Resonant atoms and molecules on the three-leg ladder at filling 2

Each site of the infinite three-leg ladder (A sites on the middle leg, B sites on the outer two) holds any number of atoms a and molecules b, with n = n_a + 2n_b. An A site (1/3 of all) has 2 middle bonds and 2 rung bonds, and a B site has 2 outer bonds and 1 rung bond.
H = −Σ_middle K_ij − 2 Σ_outer K_ij − 3 Σ_rung K_ij + Σ u_i, with K_ij = a_i†a_j + ½b_i†b_j + h.c. and u = 30n(n − 1) + 30n_b − (15/2)(b†a² + h.c.).
Bound e, the lowest energy per site at mean density ⟨n⟩ = 2.

Bounds and percentage ranges are rounded outwards (lower ends down, upper ends up), and the tail's coefficients down. Gaps and other percentages come from the printed numbers.

Anderson's bound writes H as a sum of overlapping cluster Hamiltonians h, each at least its lowest level. A chemical potential handles the density: replacing u by v = u − 80n shifts e by −160. Each h conserves N = Σ n, so small N can be diagonalized (levels at or near the minimum are rounded down, to certified floors). For the tail of large N, h is bounded by a sum of one-site floors, since ±K_ij ≤ n_i + n_j, and b†a² + h.c. ≤ 4n_b + ¼n_a(n_a − 1) gives u ≥ −(225/8)n + (225/8)n².
A middle bond has h = −K₁₂ + (1/8)(v₁ + v₂). For N = 0…4 the lowest levels are 0, −11, −20.509, −24.969, −27.0693. For whole n the floor is 3.5156n² − 14.516n ≥ 3n − 20.9696 on each end, so h ≥ 3N − 41.9392, which is at least −26.9392 from N = 5 on.
An outer bond has h = −2K₁₂ + (2/7)(v₁ + v₂). For N = 0…4 the lowest levels are 0, −24.857, −46.619, −56.438, −61.2669. For whole n the floor is (225/28)n² − (921/28)n ≥ 8n − 705/14 on each end, so h ≥ 8N − 705/7, which is at least −60.7143 from N = 5 on.
A rung bond, from A to B, has h = −3K₁₂ + (3/8)v₁ + (3/7)v₂. For N = 0…4 the lowest levels are 0, −35.83, −65.74, −79.817, −86.5452. For whole n the floor is 10.546n² − 43.547n ≥ 10n − 65.727 on A and (675/56)n² − (2763/56)n ≥ 10n − 1973/28 on B, so h ≥ 10N − 136.2, which is at least −86.2 from N = 5 on.
So e ≥ 160 + 1/3 × (−27.0693) + 2/3 × (−61.2669) + 2/3 × (−86.5452) ≥ 52.435.

For the star of bonds around an A site, let h be 0.75u − 63.2n at the centre, plus the mean of 0.04u − 3.1n − K over its 2 middle neighbours, plus the mean of 0.3u − 24.8n − 3.18K over its 2 rung neighbours. For N = 0…13 the lowest levels are 0, −63.307, −84.977, −98.171, −110.242, −115.203, −118.704, −120.425, −121.968, −122.603, −122.9691, −122.519, −121.725, −120.228, and none is below −118.322 from there to N = 18. For whole n the floor is 21.093n² − 88.474n ≥ 3n − 98.576 on the centre, 0.5625n² − 2.6125n ≥ 3n − 14 on each of 2 tips and 4.21875n² − 18.209n ≥ 3n − 25.659 on each of 2 tips, so h ≥ 3N − 177.894, which is at least −120.894 from N = 19 on.
For the star of bonds around a B site, let h be 0.72u − 60.4n at the centre, plus the mean of 0.13u − 10.5n − 2K over its 2 outer neighbours, plus 0.105u − 8.5n − 1.41K for its rung neighbour. For N = 0…12 the lowest levels are 0, −60.474, −80.587, −89.394, −95.11, −100.36, −103.478, −105.499, −106.7532, −105.519, −103.343, −99.976, −94.866. For whole n the floor is 20.25n² − 84.06n ≥ 7.5n − 102.12 on the centre, 1.8281n² − 8.0782n ≥ 7.5n − 33.0632 on each of 2 tips and 2.9531n² − 12.864n ≥ 7.5n − 34.5141 on one tip, so h ≥ 7.5N − 202.77, which is at least −105.27 from N = 13 on.
The stars add up to H with u replaced by u − 83.3n, so e ≥ 166.6 + 1/3 × (−122.9691) + 2/3 × (−106.7532) ≥ 54.441.

Trial states bound e from above. The best Gutzwiller product of one-site states that was found has probabilities P(0), P(1), … ≈ <0.001, 0.033, 0.934, 0.033, <0.001, … with |⟨a⟩| = 0.53 and |⟨b⟩| = 0.02 on B, and <0.001, 0.040, 0.920, 0.040, <0.001, … with |⟨a⟩| = 0.59 and |⟨b⟩| = 0.02 on A. From its unrounded amplitudes, on-site energy 58.7292 and hopping −2.2418 give e ≤ 56.488. Products of clusters of 2 sites, holding 1/4 of the outer bonds and 1/2 of the rung bonds, give 55.998. A pair gas starts from n = 2 everywhere, each site in its lowest state, with energy 56.629. Exciting a bond to the normalized first-order correction to its two sites costs Δ = 59.08, with matrix element τ = 3.181, 6.361 and 9.542 on middle, outer and rung bonds. Let ψ be the square root of a distribution that excites disjoint bonds with weight y² each, y = 0.049, 0.1 and 0.15. As ψ ≥ 0 and no off-diagonal element of H is positive, other hops can be dropped, and a bond that is excited with probability w adds at most w(Δ − 2τ/y). The monomer–dimer recursion gives w ≥ 0.002187, 0.009309 and 0.02104. With 1/3, 2/3 and 2/3 bonds per site that adds at most −1.430, so e ≤ 55.199. Matrix-product states of bond dimension 2, 4, 8 and 12 give 55.906, 55.211, 55.039 and 55.024.

In the table, a cluster's bonds first have equal weights within a class, each with its share of its ends. Then each u, n and bond gets its own weight. The chemical potential is optimized for every entry. Sectors up to the listed N (lower for a row's smaller clusters) are certified one by one, on symmetric states, which hold the lowest level by Perron–Frobenius. Gaps from the reweighted bounds to 55.024 are relative to T = 3.38, the size of the hopping energy in the matrix-product state.
clusters | sites | N ≤ | states in the largest sector | e ≥ (equal) | e ≥ (reweighted) | gap | seconds
bonds | 2, 2, 2 | 18 | 385 | 52.435 | 52.439 | 76% | 0.7
pairs of adjacent bonds of one class | 3, 3, 3 | 9 | 228 | 53.517 | 53.620 | 42% | 0.5
4-rings | 4 | 12 | 3414 | 54.080 | 54.080 | 28% | 0.4
stars | 5, 4 | 18 | 97298 | 54.189 | 54.442 | 17% | 86

Once averaged over the lattice's symmetries, a state has the same ⟨n⟩, ⟨u⟩ and ⟨K⟩ throughout each class, and reweighting exploits that. The optimum of the equally weighted stars has these uncertified averages:
part | averages | its best share of the class's u or K
α: 1 A site of degree 4 | ⟨n⟩ = 2.00, ⟨u⟩ = 60.36 | 0.75
β: 2 A sites of degree 1 | ⟨n⟩ = 2.00, ⟨u⟩ = 57.25 | 0.04
γ: 2 B sites of degree 1 | ⟨n⟩ = 2.00, ⟨u⟩ = 58.84 | 0.15
2 middle bonds α–β | ⟨K⟩ = 0.77 | 1.00
2 rung bonds α–γ | ⟨K⟩ = 1.57 | 0.53
δ: 1 B site of degree 3 | ⟨n⟩ = 2.00, ⟨u⟩ = 59.88 | 0.72
ε: 2 B sites of degree 1 | ⟨n⟩ = 2.00, ⟨u⟩ = 58.35 | 0.13
ζ: 1 A site of degree 1 | ⟨n⟩ = 2.00, ⟨u⟩ = 58.53 | 0.21
2 outer bonds δ–ε | ⟨K⟩ = 1.35 | 1.00
1 rung bond δ–ζ | ⟨K⟩ = 1.40 | 0.47
After reweighting, ⟨u⟩ = 59.61 on A sites, ⟨u⟩ = 59.31 on B sites, ⟨K⟩ = 1.02 on middle bonds, ⟨K⟩ = 1.46 on rung bonds and ⟨K⟩ = 1.28 on outer bonds. Leaving the weights of n, of u or of the bonds unoptimized gives 54.243, 54.194 or 54.426. With all weights free, also making equivalent sites agree on every P(n) up to n = 5 gives 54.453. Thus 54.453 ≤ e ≤ 55.024, and the Gutzwiller bound is too high by 43% to 61% of T.

With the hopping scaled by s, using reweighted 4-rings:
s | e ≥ | Gutzwiller e ≤
1/4 | 56.478 | 56.629
1/2 | 56.017 | 56.629
3/4 | 55.224 | 56.629
5/4 | 52.580 | 55.524
3/2 | 50.753 | 53.997
2 | 46.323 | 49.997
As e is concave in s, the true hopping energy at s = 1 is at least (50.753 − 55.024)/0.5 = −8.542 and at most (55.024 − 56.017)/0.5 = −1.986.